An SU(N) antiferromagnet on a square with a triangular roof

Each site has one of N colours A, B, …, and Pᵢⱼ swaps two sites. Enclose the lowest eigenvalue E₀ of
  (a) H = 4P₁₂ + 3P₁₄ + 4P₁₅ + P₂₃ + 4P₂₅ + 4P₃₄, with N = 3
  (b) H = 4P₁₂ + 4P₁₄ + P₁₅ + 4P₂₃ + P₂₅ + P₃₄, with N = 3
  (c) H = 2P₁₂ + P₁₄ + 3P₁₅ + 3P₂₃ + P₂₅ + 3P₃₄, with N = 3
  (d) H = 4P₁₂ + P₁₄ + P₁₅ + P₂₃ + P₂₅ + P₃₄, with N = 3

Bounds are rounded outwards (lower ones down, upper ones up). Percentages come from the rounded numbers as printed.

(a) Each swap is ±1, so E₀ ≥ −20. A group of sites is classified by Young diagrams of at most N rows, written by their row lengths. The sum of the swaps of a new site with the group equals the content of the new box, its column minus its row (Jucys and Murphy). Too few colours forbid the lowest contents. Split H into the left sides of
  3(P₁₂ + P₁₄ + P₁₅) ≥ −6: site 1's box has content at least 1 − N = −2
  P₁₂ + P₂₃ + P₂₅ ≥ −2: site 2's box has content at least −2
  P₁₅ + 3P₂₅ + 4P₃₄ ≥ −8
The shared terms add up: 1 + 3 = 4 for P₁₅; 3 + 1 = 4 for P₂₅, P₁₂. So E₀ ≥ −16.

For an upper bound, take the antisymmetric states of colours ABC on sites 1, 2 and 5; AB on sites 3 and 4. A swap is −1 within a group, and between groups its mean is the chance that the two colours agree. So ⟨H⟩ = 4·(−1) + 3·(1/3) + 4·(−1) + 1/3 + 4·(−1) + 4·(−1) = −44/3 ≤ −14.6666.

Hence −16 ≤ E₀ ≤ −14.6666, a gap of 6.3% of the trial energy's depth below the spectrum's mean (at 20/3). Numerically (uncertified) E₀ ≈ −15.2750, so the lower bound has 54% of the slack.

(b) Each swap is ±1, so E₀ ≥ −15. The swaps of two new sites with a group add up to their two contents minus their own swap, which must be 1 if their boxes share a row and −1 if they share a column. Split H into the left sides of
  2(P₁₂ + P₁₄ + P₂₃ + P₃₄) ≥ −4: adding 1 and 3 to {2, 4} gives at least 1 − 2 − 1 from (1, 1), −1 + 0 − 1 from (2)
  P₁₂ + P₁₄ + P₁₅ ≥ −2: site 1's box has content at least −2
  P₁₂ + P₂₃ + P₂₅ ≥ −2: site 2's box has content at least −2
  P₁₄ + P₂₃ − P₃₄ ≥ −3
Here 1 + 2 + 1 = 4 for P₁₄, P₂₃; −1 + 2 = 1 for P₃₄; 2 + 1 + 1 = 4 for P₁₂. So E₀ ≥ −11.

For an upper bound, take the antisymmetric states of colours AC on sites 1 and 4; ABC on sites 2, 3 and 5. So ⟨H⟩ = 4·(1/3) + 4·(−1) + 1/3 + 4·(−1) − 1 + 1/3 = −7.

Hence −11 ≤ E₀ ≤ −7, a gap of 33% of the trial energy's depth below the spectrum's mean (at 5). Numerically E₀ ≈ −8.5166, so the lower bound has 62% of the slack.

(c) Each swap is ±1, so E₀ ≥ −13. Split H into the left sides of
  P₁₂ + P₁₄ + P₂₃ + P₃₄ ≥ −2: adding 1 and 3 to {2, 4} gives at least 1 − 2 − 1 from (1, 1), −1 + 0 − 1 from (2)
  P₁₂ + P₂₃ + P₂₅ ≥ −2: site 2's box has content at least −2
  3P₁₅ + P₂₃ + 2P₃₄ ≥ −6
Here 1 + 1 + 1 = 3 for P₂₃; 2 + 1 = 3 for P₃₄; 1 + 1 = 2 for P₁₂. So E₀ ≥ −10.

For an upper bound, take the antisymmetric states of colours AB on sites 1 and 5; ABC on sites 2, 3 and 4. So ⟨H⟩ = 2·(1/3) + 1/3 + 3·(−1) + 3·(−1) + 1/3 + 3·(−1) = −23/3 ≤ −7.6666.

Hence −10 ≤ E₀ ≤ −7.6666, a gap of 19% of the trial energy's depth below the spectrum's mean (at 13/3). Numerically E₀ ≈ −8.9365, so the upper bound has 54% of the slack.

(d) Each swap is ±1, so E₀ ≥ −9. Split H into the left sides of
  P₁₂ + P₁₄ + P₁₅ ≥ −2: site 1's box has content at least −2
  P₁₂ + P₂₃ + P₂₅ ≥ −2: site 2's box has content at least −2
  2P₁₂ + P₃₄ ≥ −3
Here 2 + 1 + 1 = 4 for P₁₂. So E₀ ≥ −7.

For an upper bound, take the antisymmetric states of colours ABC on sites 1, 2 and 5; AB on sites 3 and 4. So ⟨H⟩ = 4·(−1) + 1/3 − 1 + 1/3 − 1 − 1 = −19/3 ≤ −6.3333.

Hence −7 ≤ E₀ ≤ −6.3333, a gap of 7.1% of the trial energy's depth below the spectrum's mean (at 3). Numerically E₀ ≈ −6.5794, so the lower bound has 63% of the slack.